Ground-state bootstrap of a circuit of four Josephson junctions on three islands

Superconducting islands 1, 2 and 3 and the ground, 0, are joined by the junctions 1–0, 2–0, 2–3 (flux phase π) and 3–0. A junction of the default area, 1, has capacitance C and Josephson energy 15, in units of e²/2C. A further capacitance C joins each of 1–2 and 2–3. H = 4nᵀc⁻¹n + V, where c is the capacitance matrix in units of C, nⱼ = −i ∂/∂φⱼ counts Cooper pairs, with no cut-off, and
  V = −15 cos φ₁ − 15 cos φ₂ − 15 cos φ₃ + 15 cos(φ₂ − φ₃).
Bound the ground energy E₀ on both sides.

Bounds, including derived ones, are rounded outwards (lower ones down, upper ones up). Gaps and growth factors come from the printed numbers.

Here c = [2, −1, 0; −1, 4, −2; 0, −2, 3], so the charging energy is (32n₁² + 24n₁n₂ + 16n₁n₃ + 24n₂² + 32n₂n₃ + 28n₃²)/13. The ground state is invariant under (φ₁, φ₂, φ₃) → (−φ₁, −φ₂, −φ₃). For an angle θ, write i[H, θ] = 2κm with [θ, m] = i, and V′ = i[m, V]. The stationarity of m sin tθ is the recursion 2κt⟨m cos tθ m⟩ = ⟨V′ sin tθ⟩ − ½κt³⟨cos tθ⟩. For instance, at t = 1:
  θ = φ₁: κ = 32/13, m = n₁ + 0.375n₂ + 0.25n₃, V′ = 15 sin φ₁ + 5.625 sin φ₂ + 3.75 sin φ₃ − 1.875 sin(φ₂ − φ₃)
    ⟨m cos θ m⟩ = (1560 − 256⟨cos φ₁⟩ − 1560⟨cos 2φ₁⟩ − 585⟨cos(φ₁ + φ₂)⟩ − 390⟨cos(φ₁ + φ₃)⟩ + 390⟨cos(φ₁ − φ₃)⟩ + 585⟨cos(φ₁ − φ₂)⟩ + 195⟨cos(φ₁ + φ₂ − φ₃)⟩ − 195⟨cos(φ₁ − φ₂ + φ₃)⟩)/1024
  θ = φ₂: κ = 24/13, m = (3n₁ + 6n₂ + 4n₃)/6, V′ = 7.5 sin φ₁ + 15 sin φ₂ + 10 sin φ₃ − 5 sin(φ₂ − φ₃)
    ⟨m cos θ m⟩ = (390 − 48⟨cos φ₂⟩ − 130⟨cos φ₃⟩ − 195⟨cos(φ₁ + φ₂)⟩ + 195⟨cos(φ₁ − φ₂)⟩ − 390⟨cos 2φ₂⟩ − 260⟨cos(φ₂ + φ₃)⟩ + 260⟨cos(φ₂ − φ₃)⟩ + 130⟨cos(2φ₂ − φ₃)⟩)/192

For a real periodic F, H is the local energy ε = (H exp F)/exp F plus a positive form in the operators ∂ⱼ − ∂ⱼF. Take
  F = 1.4 cos φ₁ + 1.6 cos φ₂ + 1.5 cos φ₃ − 1.6 cos(φ₂ − φ₃)
  ∂₁F = −1.4 sin φ₁
  ∂₂F = −1.6 sin φ₂ + 1.6 sin(φ₂ − φ₃)
  ∂₃F = −1.5 sin φ₃ − 1.6 sin(φ₂ − φ₃)
  ε = (−5959 − 7510 cos φ₁ − 6390 cos φ₂ − 6626 cos φ₃ + 1568 cos 2φ₁ + 1344 cos(φ₁ + φ₂) + 840 cos(φ₁ + φ₃) − 840 cos(φ₁ − φ₃) − 1344 cos(φ₁ − φ₂) + 1536 cos 2φ₂ + 1920 cos(φ₂ + φ₃) + 6230 cos(φ₂ − φ₃) + 1575 cos 2φ₃ − 448 cos(φ₁ + φ₂ − φ₃) + 448 cos(φ₁ − φ₂ + φ₃) − 1024 cos(2φ₂ − φ₃) − 1440 cos(φ₂ − 2φ₃) + 1280 cos(2φ₂ − 2φ₃))/650
A sum of squares proves ε ≥ −30, so E₀ ≥ −30.

At level L, an operator O combines products of up to L of V's exponentials, and of up to L − 1 with one nⱼ. Every state has ⟨O†O⟩ ≥ 0, and the ground state is stationary and has ⟨O†[H, O]⟩ ≥ 0 too. The least and greatest ⟨H⟩ that they allow bound E₀, by exactly checked semidefinite duals. The gap is from the lower bound to the best trial energy, relative to the zero-point energy, E₀ − min V ≈ 9.98.

L | operators | lower, from ⟨O†O⟩ alone | lower | upper | gap | seconds
1 | 12 | −29.61 | −29.13 | none | 0.16 | 0.07
2 | 62 | −27.71 | −27.577 | −25.33 | 0.0062 | 4

Trial states give E₀ ≤ −26.15 (a product state) and E₀ ≤ −27.515 (all |nⱼ| ≤ 9). With constraints left out at level 2:

restriction | lower | distance from the best trial energy grows by
no exponential multiplies an nⱼ | −27.87 | ×5.7
only multiples of one term's angle | −27.65 | ×2.2
no new operator uses φ₂ | −27.73 | ×3.5
no new operator uses φ₂ − φ₃ | −27.72 | ×3.3
no new operator uses φ₃ | −27.75 | ×3.8

The constraints bound other means too. The last two columns are uncertified.

mean of | certified at level 2, with ⟨H⟩ ≤ the trial energy | an optimum of ⟨O†O⟩ ≥ 0 at level 1 | product state
cos φ₁ | [0.8526, 0.8596] | 0.86 | 0.86
cos φ₂ | [0.393, 0.470] | 0.46 | 0.51
cos(φ₂ − φ₃) | [−0.488, −0.415] | −0.47 | −0.24
cos φ₃ | [0.333, 0.427] | 0.42 | 0.49
n₁² | [0.841, 0.876] | 0.74 | 0.81
n₁n₂ | [−0.212, −0.146] | −0.13 | 0 within 10⁻⁴
n₃² | [0.89, 1.10] | 0.70 | 0.80

With a flux phase of 0 on junction 2–3 instead, level 2 and a trial state put E₀ in [−47.2372, −47.2342], lower by at least 19.6.